The order of the low levels of He₂H³⁺ (isosceles triangle with apex angle 45°, R = 1.25 bohr)

Two electrons move in the continuum around fixed nuclei: He(1) and He(2) are each a distance R from H, at an angle of 45°, where R = 1.25. In atomic units Ĥ = h₁ + h₂ + 1/r₁₂, with h = −∇²/2 − 2/r_He(1) − 1/r_H − 2/r_He(2). Energies omit the nuclear repulsion, 4/0.9567 + 2·2/1.25 ≈ 7.381. The point group is C2v, with He(1) at (0, 0.48, −0.23), H at (0, 0, 0.92) and He(2) at (0, −0.48, −0.23). Levels are numbered 1¹A₁, 2¹A₁, … in each sector. How much of their order can be proved?

Bounds are rounded outwards (lower ones down, upper ones up). Gaps come from the printed numbers.

The states of h below −0.58 are counted by the eigenvalues above 1 of its Birman–Schwinger kernel. Expanding that in 1950 Sturmians, with a bound on the rest, shows that eigenvalue number 31 is at most 0.951, so there are only 30: 13×a₁ + 7×b₂ + 7×b₁ + 3×a₂. Gaussian orbitals |i⟩ approximate those, and 3×a₁ + 2×b₂ + 2×b₁ + a₂ more allow for correlation. Bounds on their residuals prove h ≥ Σ eᵢ|i⟩⟨i| − 0.58(1 − P), where P projects on all 38. These are the main ones used below, with their radius about the centre of charge, their mean inverse distance from each kind of centre (which shows where they sit) and their e:

orbital | √⟨r²⟩ | ⟨1/r_He(1)⟩ | ⟨1/r_H⟩ | e
1a₁ | 0.768 | 1.73 | 0.90 | −5.361
1b₂ | 1.06 | 1.51 | 0.75 | −3.375
2a₁ | 1.30 | 0.87 | 1.39 | −2.841
1b₁ | 1.45 | 0.83 | 0.69 | −2.380
3a₁ | 2.0 | 0.70 | 0.52 | −1.971
2b₂ | 2.3 | 0.61 | 0.59 | −1.496
4a₁ | 2.1 | 0.61 | 0.63 | −1.483

Without repulsion a configuration has its bare energy, the sum of its e. A state with an electron outside P is only known to lie above −5.361 − 0.58 = −5.941, a ceiling on every bound from these orbitals. Bazley's projection restores part of the repulsion: by Cauchy–Schwarz, 1/r₁₂ is at least the operator that is (Q r₁₂ Q)⁻¹ on a set Q of configurations and 0 elsewhere, so that replacement lowers every level. Here Q holds all 1444 products, and the true Ĥ in the same space gives upper bounds (20 s). Each gap is relative to the level's distance below the one-electron ion at −5.359.

level | leading configuration (uncertified) | its bare energy | lower | upper | gap
1¹A₁ | (1a₁)² 98% | −5.361 − 5.361 = −10.722 | −9.535 | −9.456 | 1.9%
1³B₂ | 1a₁ 1b₂ 99% | −5.361 − 3.375 = −8.736 | −7.942 | −7.922 | 0.78%
1¹B₂ | 1a₁ 1b₂ 94% | −5.361 − 3.375 = −8.736 | −7.558 | −7.464 | 4.5%
1³A₁ | 1a₁ 2a₁ 98% | −5.361 − 2.841 = −8.202 | −7.509 | −7.478 | 1.5%
2¹A₁ | 1a₁ 2a₁ 95% | −5.361 − 2.841 = −8.202 | −7.373 | −7.292 | 4.2%
1³B₁ | 1a₁ 1b₁ 97% | −5.361 − 2.380 = −7.741 | −7.058 | −7.042 | 0.95%
1¹B₁ | 1a₁ 1b₁ 93% | −5.361 − 2.380 = −7.741 | −6.956 | −6.920 | 2.3%
2³A₁ | 1a₁ 3a₁ 97% | −5.361 − 1.971 = −7.332 | −6.789 | −6.776 | 0.92%
3¹A₁ | 1a₁ 3a₁ 92% | −5.361 − 1.971 = −7.332 | −6.720 | −6.686 | 2.6%
2³B₂ | 1a₁ 2b₂ 88% | −5.361 − 1.496 = −6.857 | −6.390 | −6.373 | 1.7%
2¹B₂ | 1a₁ 2b₂ 87% | −5.361 − 1.496 = −6.857 | −6.360 | −6.327 | 3.4%
3³A₁ | 1a₁ 4a₁ 91% | −5.361 − 1.483 = −6.844 | −6.336 | −6.313 | 2.4%
4¹A₁ | 1a₁ 4a₁ 87% | −5.361 − 1.483 = −6.844 | −6.336 | −6.311 | 2.6%

The same calculation puts every other level at −6.271 or above, so exactly 7·1 + 6·3 = 25 states lie lower, counting each level's spin and spatial degeneracy. The proved order is 1¹A₁ < 1³B₂ < {1¹B₂, 1³A₁} < 2¹A₁ < 1³B₁ < 1¹B₁ < 2³A₁ < 3¹A₁ < 2³B₂ < {2¹B₂, 3³A₁, 4¹A₁}, with overlapping enclosures in braces.

Separate Temple–Lehmann bounds with correlated Gaussians narrow 1¹A₁ to [−9.46302626, −9.46302015], 1³B₂ to [−7.9241889, −7.9241706] and 2¹A₁ to [−7.30766, −7.30727].

Where one configuration makes up at least half of both a triplet and a singlet of the same symmetry, the best of these enclosures test Hund's rule. The means are those of the pure configuration in each spin:

configuration | levels | ⟨r₁₂⟩ | ⟨1/r₁₂⟩ | singlet − triplet | lower level
1a₁ 1b₂ | 1³B₂, 1¹B₂ | 1.38, 0.971 | 0.834, 1.41 | [0.3661706, 0.4601889] | triplet
1a₁ 2a₁ | 1³A₁, 2¹A₁ | 1.55, 1.33 | 0.744, 0.978 | [0.17034, 0.20173] | triplet
1a₁ 1b₁ | 1³B₁, 1¹B₁ | 1.60, 1.42 | 0.730, 0.912 | [0.086, 0.138] | triplet
1a₁ 3a₁ | 2³A₁, 3¹A₁ | 2.00, 1.95 | 0.582, 0.710 | [0.056, 0.103] | triplet
1a₁ 2b₂ | 2³B₂, 2¹B₂ | 2.31, 2.30 | 0.521, 0.580 | [0.013, 0.063] | triplet
1a₁ 4a₁ | 3³A₁, 4¹A₁ | 2.08, 2.06 | 0.572, 0.612 | [−0.023, 0.025] | undecided